A moment bootstrap for the Kondo–Hubbard model on the ladder with unequal legs at n = 1

Spin-½ electrons move on an infinite one-dimensional lattice with sites A and B in each cell. Each site i also has a localized spin ½, labelled i′. Each cell's bonds, with the far end's cell offset in brackets, are of three types:
  α (one leg): A–A(1), with t = 1
  β (the other leg): B–B(1), with t = 0.5
  γ (rungs): A–B, with t = 1
Each site has three bonds.

  H = −Σ_bonds t T_ij + Σ_sites [(U/2) q_i² + J_K S_i·S_i′],

with T_ij = Σ_σ (c†_iσ c_jσ + h.c.), q_i = n_i − 1 and S_i the spin at i. Here U = 8 and J_K = 0.5. There is n = 1 electron per site, and e is the ground-state energy per site. Which families of operators raise the lower bound on e most?

Bounds on e are rounded outwards (lower ones down, upper ones up). Gaps and percentages come from the rounded bounds.

For any operators O_a, the matrix ⟨O_a† O_b⟩ is positive semidefinite. The expectation values (moments) of a ground state averaged over the symmetries of H, particle–hole included, obey this. So the least energy of all symmetric moments that do, and that have the given density, is a lower bound, which a sum of squares certifies. Sites are named by position, so B1 is site B of cell 1. The equations of motion
  [c↑(A1), H] = −[c↑(A0) + c↑(B1) + c↑(A2)] + 8(n↓(A1) − ½) c↑(A1) + 0.25(S(A1′)·σ c(A1))↑,
  [c↑(B1), H] = −0.5 [c↑(B0) + c↑(B2)] − c↑(A1) + 8(n↓(B1) − ½) c↑(B1) + 0.25(S(B1′)·σ c(B1))↑
suggest which O to try, with σ the Pauli matrices.

Positive density matrices on single bonds, kept throughout, give e ≥ −1.2401. At that optimum the amplitudes g = ⟨c†_i↑ c_j↑⟩ around the unprimed orbital of site A have Σg² = 3 × 0.374² ≈ 0.420, above Pauli's limit ⟨n↑⟩(1 − ⟨n↑⟩) = 0.500 × 0.500 ≈ 0.250. Operators are taken from windows: those of radius 0 and 1, counted in bonds, around the sites A0 B0 A1 B1 hold 4 and 8 sites. Taking as O every c_i and c†_i in the largest window gives −1.1126. That optimum has Σg² = 3 × 0.250² ≈ 0.188. The orbital is empty, spin up, spin down or doubly occupied with probabilities 0.043, 0.457, 0.457 and 0.043, for which Cauchy–Schwarz allows 0.457(√0.043 + √0.043)² ≈ 0.079, so no state has these moments. Adding b_iσ = (2n_i,−σ − 1)c_iσ and S_i′ c_i gives −0.6807.

Upper bounds come from trial states. Uncorrelated sites, filled at random so as to minimize just the on-site terms, have energy −0.375. A Fermi sea among frozen local spins (hardly any net spin) gives e ≤ −0.3879. Matrix-product states of bond dimension 16, 40 and 100 give e ≤ −0.5306, −0.5448 and −0.5461. A gap is the distance from a lower bound to −0.5461, relative to the energy −0.375 + 0.5461 = 0.1711 gained over the uncorrelated sites.

Each round now tries every remaining family and keeps the best. One-site operators fill the window of radius 1, and the others that of radius 0, which has 4 bonds. Here a pair i, j is a bond; a triple i, j, k is any three connected sites; l is two bonds from i. Adjoints and all spin components are included, and an index may be primed. A ground state also has ⟨[H, O]⟩ = 0, which is tried for number-conserving O of low degree whose equation needs no new moments. Each entry is the rise of the rounded lower bound, in percent of the distance 0.1346 from −0.6807 to the upper bound, and 0 stands for anything under 0.05.
family | new moments at first | round 1 | round 2 | round 3 | round 4 | round 5 | round 6
{n_i, n_i², S_i S_i′, S_i, c†_i c_j} | 111 | 7.4 | 1.7 | 1.5 | 0.2 | 0.3 | 0.3
{c_i c_i, c_i c_j} | 15 | 7.2 | 0 | 0 | 0 | 0 | 0
q_i c_j | 36 | 10.4 | 0.2 | 0.1 | 0.1 | 0.1 | 0.2
S_i c_j | 124 | 41.8 | 13.8 | kept | kept | kept | kept
c†_i c_j c_j | 34 | 10.6 | 0.4 | 0.1 | 0.2 | 0.7 | 0.3
q_i q_j | 4 | 0 | 0 | 0 | 0 | 0 | 0
S_i b_j | 124 | 42.6 | kept | kept | kept | kept | kept
q_i b_j | 36 | 7.7 | 0.4 | 0.1 | 0.2 | 0.1 | 0.1
c†_i c_j c_k | 142 | 0 | 0.3 | 0.7 | 0.4 | 1.6 | kept
c_i c_l | 4 | 0 | 0 | 0 | 0 | 0 | 0
q_i c_l | 24 | 0 | 0 | 0.2 | 0.2 | 0.1 | 0.1
S_i c_l | 80 | 2.4 | 8.4 | 5.4 | kept | kept | kept
⟨[H, O]⟩ = 0 | 0 | 0 | 0.2 | 4.2 | 3.8 | kept | kept
Once S_i b_j is in, the gain from S_i c_l grows from 2.4% to 8.4%. Once S_i c_j is in, the gain from ⟨[H, O]⟩ = 0 grows from 0.2% to 4.2%. Most of what S_i c_j offered in round 1 is also supplied by S_i b_j. Most of what c†_i c_j c_j offered in round 1 is also supplied by S_i b_j.

In the ladder each row adds to those above it. The last columns are some uncertified means at one optimum. Sums and limits use their unrounded values.
added | moments | largest matrix | seconds for this solve alone | lower bound | gap | q_i² on A | q_i² on B | T_ij on α | T_ij on β | T_ij on γ | Σg² | its Cauchy–Schwarz limit
bonds only | 79 | 10 | <0.1 | −1.2401 | 406% | 0.178 | 0.178 | 1.496 | 1.496 | 1.496 | 0.420 | 0.147
c_i | 82 | 10 | <0.1 | −1.1126 | 331% | 0.087 | 0.087 | 1.000 | 1.000 | 1.000 | 0.188 | 0.079
{b_i, S_i′ c_i} | 107 | 24 | <0.1 | −0.6807 | 79% | 0.067 | 0.041 | 0.560 | 0.386 | 0.435 | 0.051 | 0.062
S_i b_j | 231 | 40 | 0.1 | −0.6233 | 45% | 0.086 | 0.041 | 0.562 | 0.284 | 0.469 | 0.053 | 0.079
S_i c_j | 371 | 56 | 0.2 | −0.6047 | 34% | 0.080 | 0.040 | 0.541 | 0.253 | 0.422 | 0.048 | 0.073
S_i c_l | 443 | 64 | 0.3 | −0.5974 | 30% | 0.078 | 0.037 | 0.528 | 0.233 | 0.409 | 0.045 | 0.072
⟨[H, O]⟩ = 0 | 443 | 64 | 0.2 | −0.5923 | 27% | 0.066 | 0.031 | 0.475 | 0.190 | 0.394 | 0.038 | 0.062
c†_i c_j c_k | 660 | 88 | 0.8 | −0.5902 | 26% | 0.065 | 0.031 | 0.468 | 0.184 | 0.393 | 0.037 | 0.061
c†_i c_j c_j | 690 | 96 | 0.6 | −0.5898 | 26% | 0.065 | 0.031 | 0.466 | 0.183 | 0.392 | 0.037 | 0.061
all the others at once | 892 | 116 | 1 | −0.5861 | 23% | 0.068 | 0.031 | 0.473 | 0.174 | 0.397 | 0.038 | 0.063
A spin with three neighbours has Σ_j S_i·S_j ≥ −1.25. In the row 'c_i', the unprimed orbital of site A holds a spin with probability 0.914, which allows −1.143, yet the sum is −1.482. The later rows respect this to 0.01 on that orbital.

From the bound −0.5898 after round 6, leaving out {b_i, S_i′ c_i} costs 0.1648; c_i costs 0.1140; S_i c_j costs 0.0198; S_i b_j costs 0.0110; ⟨[H, O]⟩ = 0 costs 0.0066; S_i c_l costs 0.0061; c†_i c_j c_k costs 0.0015; c†_i c_j c_j costs 0.0004.

The gap 0.0400 of the best bound splits among the terms of H by the difference of their uncertified means:
term | coefficient per site | mean in the bound | in the best trial state | part of the gap
S_i·S_i′ on A | 0.25 | −0.5531 | −0.5825 | −0.007
q_i² on A | 2 | 0.0681 | 0.0637 | −0.009
S_i·S_i′ on B | 0.25 | −0.6664 | −0.6765 | −0.003
q_i² on B | 2 | 0.0306 | 0.0297 | −0.002
T_ij on α bonds | −0.5 | 0.4732 | 0.3820 | 0.046
T_ij on β bonds | −0.25 | 0.1743 | 0.1350 | 0.010
T_ij on γ bonds | −0.5 | 0.3969 | 0.3868 | 0.005

Result: −0.5861 ≤ e ≤ −0.5461, a gap of 23%. The best mean-field energy found, −0.3879, is too high by 0.1582 to 0.1982.